Sturmian bounds for Li₂H₆¹¹⁺ as a piece of the simple cubic lattice

Nuclei 1–8, of charges 1, 3, 1, 1, 1, 1, 3, 1, are fixed at (0,0,0), (0,0,1), (0,1,1), (0,1,2), (1,0,1), (1,0,2), (1,1,2) and (1,1,3), in units of 0.6. An electron in ℝ³, at distances r₁, …, r₈ from them, has H = −½Δ − 1/r₁ − 3/r₂ − 1/r₃ − 1/r₄ − 1/r₅ − 1/r₆ − 3/r₇ − 1/r₈ in atomic units. We enclose its ground energy E.

Bounds are rounded outwards (lower ones down, upper ones up), and the ratios Mv/v up for E's lower bound and down for its upper one. Gaps and percentages of −E come from the printed bounds.

The point group C₂h makes the sites within {1,8}, {2,7} and {3–6} equivalent. The table gives the distances Rᵢⱼ, the potential of the other charges Zⱼ, and ⟨H⟩ (rounded up) in each nucleus's own 1s orbital. Distances, overlaps and matrices are shown rounded, but used unrounded.
site | to 1 | to 2 | to 3 | to 4 | to 5 | to 6 | to 7 | to 8 | Σ Zⱼ/Rᵢⱼ | 1s energy
1 | 0 | 0.6 | 0.849 | 1.34 | 0.849 | 1.34 | 1.47 | 1.99 | 11.4 | −8.15
2 | 0.6 | 0 | 0.6 | 0.849 | 0.6 | 0.849 | 1.04 | 1.47 | 10.9 | −14.9
3 | 0.849 | 0.6 | 0 | 0.6 | 0.849 | 1.04 | 0.849 | 1.34 | 14.3 | −9.19
Site 2 gives E ≤ −14.9, and merging all 12 units of charge gives E ≥ −72.

In the inner product of −½Δ + k²/2, k/rᵢ = Σₙ Pᵢₙ/n, where Pᵢₙ projects on the n² Sturmians of shell n about site i (hydrogen orbitals, all with exponent k). So H ≥ −k²/2 exactly when K = Σ ZᵢPᵢₙ/n is at most k (Birman–Schwinger). Past shell N, replacing 1/n by 1/(N+1) raises K and gives a lower bound on E, while replacing it by 0 gives an upper bound. As Σₙ Pᵢₙ = 1, either leaves a finite matrix.

For N = 1, K ≤ 6 + ½Σ ZᵢPᵢ₁, and that sum's nonzero eigenvalues are those of Mᵢⱼ = S(Rᵢⱼ)Zⱼ, with the overlap S(R) = (1+kR)e^(−kR). For a positive v, the top one lies between the least and greatest (Mv)ᵢ/vᵢ (Collatz–Wielandt). At k = 7.6, S(0.6) = 0.058, S(0.849) = 0.012, S(1.04) = 0.0033 and the rest are under 0.0005. Here are M, with its columns summed over equivalent sites, and a v:
M | 1,8 | 2,7 | 3–6 | v | Mv/v
1 | 1.000 | 0.175 | 0.024 | 1 | 1.375
2 | 0.058 | 3.010 | 0.140 | 2 | 3.110
3 | 0.012 | 0.210 | 1.073 | 1 | 1.506
So K ≤ 6 + 3.110/2 ≤ 7.6, and E ≥ −28.88.
For the upper bound, K ≥ Σ ZᵢPᵢ₁. At k = 3.9, S(0.6) = 0.322, S(0.849) = 0.157, S(1.04) = 0.088, S(1.34) = 0.033, S(1.47) = 0.022 and S(1.99) = 0.0037. Here are M, with its columns summed over equivalent sites, and a v:
M | 1,8 | 2,7 | 3–6 | v | Mv/v
1 | 1.004 | 1.031 | 0.382 | 2 | 4.152
2 | 0.344 | 3.263 | 0.958 | 5 | 3.975
3 | 0.191 | 1.438 | 1.567 | 3 | 4.090
So K reaches 3.975 ≥ 3.9, and E ≤ −7.605.

More shells, with k tuned, give these bounds in interval arithmetic. Only functions invariant under C₂h are needed, as the ground state is positive.
N | functions | tail 12/(N+1) | lower | upper | gap/(−E) | time
1 | 3 | 6 | −28.3 | −7.8 | 124% | 20 ms
2 | 13 | 4 | −19.4 | −11.7 | 47% | 10 ms
3 | 34 | 3 | −17.3 | −14.6 | 16% | 20 ms
4 | 70 | 12/5 | −16.80 | −15.81 | 6.0% | 20 ms
6 | 203 | 12/7 | −16.60 | −16.34 | 1.6% | 50 ms
8 | 444 | 4/3 | −16.55 | −16.44 | 0.67% | 0.1 s
12 | 1378 | 12/13 | −16.521 | −16.487 | 0.21% | 2.0 s
13 | 1729 | 6/7 | −16.519 | −16.491 | 0.17% | 3.1 s
From N = 8 to 13 the gap falls like N^−2.8. The upper bound passes site 2's −14.9 by N = 4. An uncertified Ritz calculation in 398 Gaussians gives −16.508.

A cut only misprices the weight beyond it. Here, uncertified, are the N = 13 trial state's weights ⟨Pᵢₙ⟩ in percent, the Gaussians' ⟨1/rᵢ⟩ = −∂E/∂Zᵢ, and the same derivative of the N = 2 lower bound.
site | n=1 | 2 | 3 | 4 | 5 | n>5 | ⟨1/rᵢ⟩ | at N=2
1 | 2.3 | 12.9 | 27.8 | 25.4 | 14.4 | 17.2 | 1.09 | 1.88
2 | 31.9 | 25.6 | 20.4 | 12.8 | 4.6 | 4.7 | 2.08 | 3.45
3 | 11.5 | 34.8 | 34.7 | 11.5 | 3.5 | 4.0 | 1.64 | 2.02
So ⟨−½Δ⟩ ≈ −16.51 + 2×1.09 + 6×2.08 + 4×1.64 ≈ 4.7. Cutting only some sites from 8 shells to 2 drops the lower bound from −16.55 to −17.32 for {2,7} (4.7% of −E), −17.14 for {1,8} (3.6%) and −17.01 for {3–6} (2.8%).

Taking one nucleus away, with the others fixed, releases its repulsion less the rise in E:
removed | N | new E | repulsion lost | net energy released
1 | 9 | [−15.518, −15.457] | [11.391, 11.392] | [10.329, 10.419]
2 | 9 | [−12.536, −12.469] | [32.772, 32.773] | [28.722, 28.818]
3 | 7 | [−15.03, −14.86] | [14.266, 14.267] | [12.60, 12.81]
Losing nucleus 2 provably releases most among these.